Glauber dynamics of the Ising ferromagnet in a field on the cubic lattice with a site on every edge

Every site of the cubic lattice with a site on every edge (each corner site has 6 neighbours; each edge site has 2 neighbours) has a spin + or −. A configuration's weight has a factor 5/3 per bond with equal spins and 2 per +. At rate 1 each site is redrawn given the rest. Bound the generator's least nonzero decay rate Δ, for all large periodic systems whose sides are multiples of 6 cells.

All bounds and ranges are rounded outwards (lower limits down, upper ones up). The percentage width comes from the printed bounds.

Dobrushin's bound. A one-site difference between two coupled copies heals at rate 1. It spreads to a neighbour no faster than its influence, the total variation by which it changes that neighbour's law. So Δ ≥ 1 − Σ influence. Throughout, outside neighbours are treated as independent, even if shared or adjacent, which only adds cases. A site's law, as one neighbour (the partner) changes, with one row for each value of its odds:
other neighbours | odds +:− without the partner | P(+) if the partner is +, − | influence (decimals rounded up)
corner site:
+++++ | 6250:243 | 31250/31979, 1250/1331 | 0.0381
++++− | 250:27 | 1250/1331, 50/59 | 0.0917
+++−− | 10:3 | 50/59, 2/3 | 32/177
++−−− | 6:5 | 2/3, 18/43 | 32/129
+−−−− | 54:125 | 18/43, 162/787 | 0.2128
−−−−− | 486:3125 | 162/787, 1458/17083 | 0.1205
edge site:
+ | 10:3 | 50/59, 2/3 | 32/177
− | 6:5 | 2/3, 18/43 | 32/129
Here weighting corner and edge sites 19:11 multiplies each term by the neighbour's weight over the site's, and 1 − max((66/19)·32/129, (38/11)·32/129) gives Δ ≥ 113/817.

Pairs. Minus the generator is a sum H of projectors hₓ = 1 − (conditional average over site x), which commute unless adjacent, so H² ≥ H + Σ{h,h′} over bonds. Also {h,h′} ≥ −c(th + h′/t) for any t > 0, with c the two sites' maximal correlation given the rest. The largest distinct values:
their odds without each other | joint weights | c²
6:5, 6:5 | [[36,18], [18,25]] | 576²/(54·43·54·43) = 1024/16641
So the largest c equals the largest influence, and this gains nothing on Dobrushin.

The coefficient of h may depend on the other sites, which h leaves alone. An exact check shows {h,h′} + ah + a′h′ ≥ 0 with these a, listed by the site's odds without its partner, for partner +, −:
corner site: 6250:243 → 0.12, −0.04; 250:27 → 0.15, −0.02; 10:3 → 0.19, 0.03; 6:5 → 0.21, 0.08; 54:125 → 0.19, 0.12; 486:3125 → 0.11, 0.12
edge site: 10:3 → 0.35, 0.19; 6:5 → 0.51, 0.35
Over its bonds, a site's a add up, for example, to −0.04 + 5·0.15 = 0.71 amid +++++− (corner); −2·0.02 + 4·0.19 = 0.72 amid ++++−− (corner); 3·0.03 + 3·0.21 = 0.72 amid +++−−− (corner); 4·0.08 + 2·0.19 = 0.7 amid ++−−−− (corner); 2·0.35 = 0.7 amid ++ (edge); 0.19 + 0.51 = 0.7 amid +− (edge); 2·0.35 = 0.7 amid −− (edge). The largest possible sum is 0.72, so Δ ≥ 0.28.

Clusters. A semidefinite program shares the products in H² among the bonds and the connected sets of k sites, so that each set's Σb{h,h′} + Σah is ≥ 0 for every boundary. Then Δ ≥ 1 − Σa, summed over the sets that contain a site.
k | shapes | boundary cases | Δ ≥ (each a constant) | Δ ≥ (each a depends on the neighbours) | unknowns in the latter | seconds
2 | 1 | 12 | 0.140 | 0.308 | 16 | 0.02
3 | 2 | 48 | 0.210 | 0.362 | 54 | 0.08
4 | 2 | 88 | 0.220 | 0.380 | 84 | 0.5
5 | 4 | 259 | 0.237 | 0.400 | 158 | 10
Without the positive products of non-neighbours, k = 5 gives 0.325.

Upper bound. Δ ≤ ⟨H²⟩/⟨H⟩ for any test function. Take Σεₓuₓ, with u = 1, −1 on +, − and ε of one sign, of size 2:1 on corner and edge sites. With dₓ = hₓuₓ, the ratio is 1 + 2Σ_bonds Re(ε*ε′)⟨dd′⟩/Σ_sites |ε|²⟨d²⟩. Each average lies between its extremes over all boundary conditions of a surrounding patch:
patch | ⟨d²⟩ corner | ⟨d²⟩ edge | ⟨dd′⟩ | Δ ≤
8 sites (0.02 s) | 0.286 to 0.583 | 0.56 to 0.863 | −0.139 to −0.052 | 0.747
10 sites (0.03 s) | 0.289 to 0.568 | 0.566 to 0.799 | −0.129 to −0.053 | 0.728
14 sites (0.04 s) | 0.294 to 0.54 | 0.582 to 0.677 | −0.109 to −0.054 | 0.691
20 sites (0.4 s) | 0.297 to 0.504 | 0.583 to 0.666 | −0.102 to −0.055 | 0.672
Per cell, the last is 1 + (−24·0.055)/(4·0.504 + 3·0.666). So 0.400 ≤ Δ ≤ 0.672, a width of 40% of the upper bound.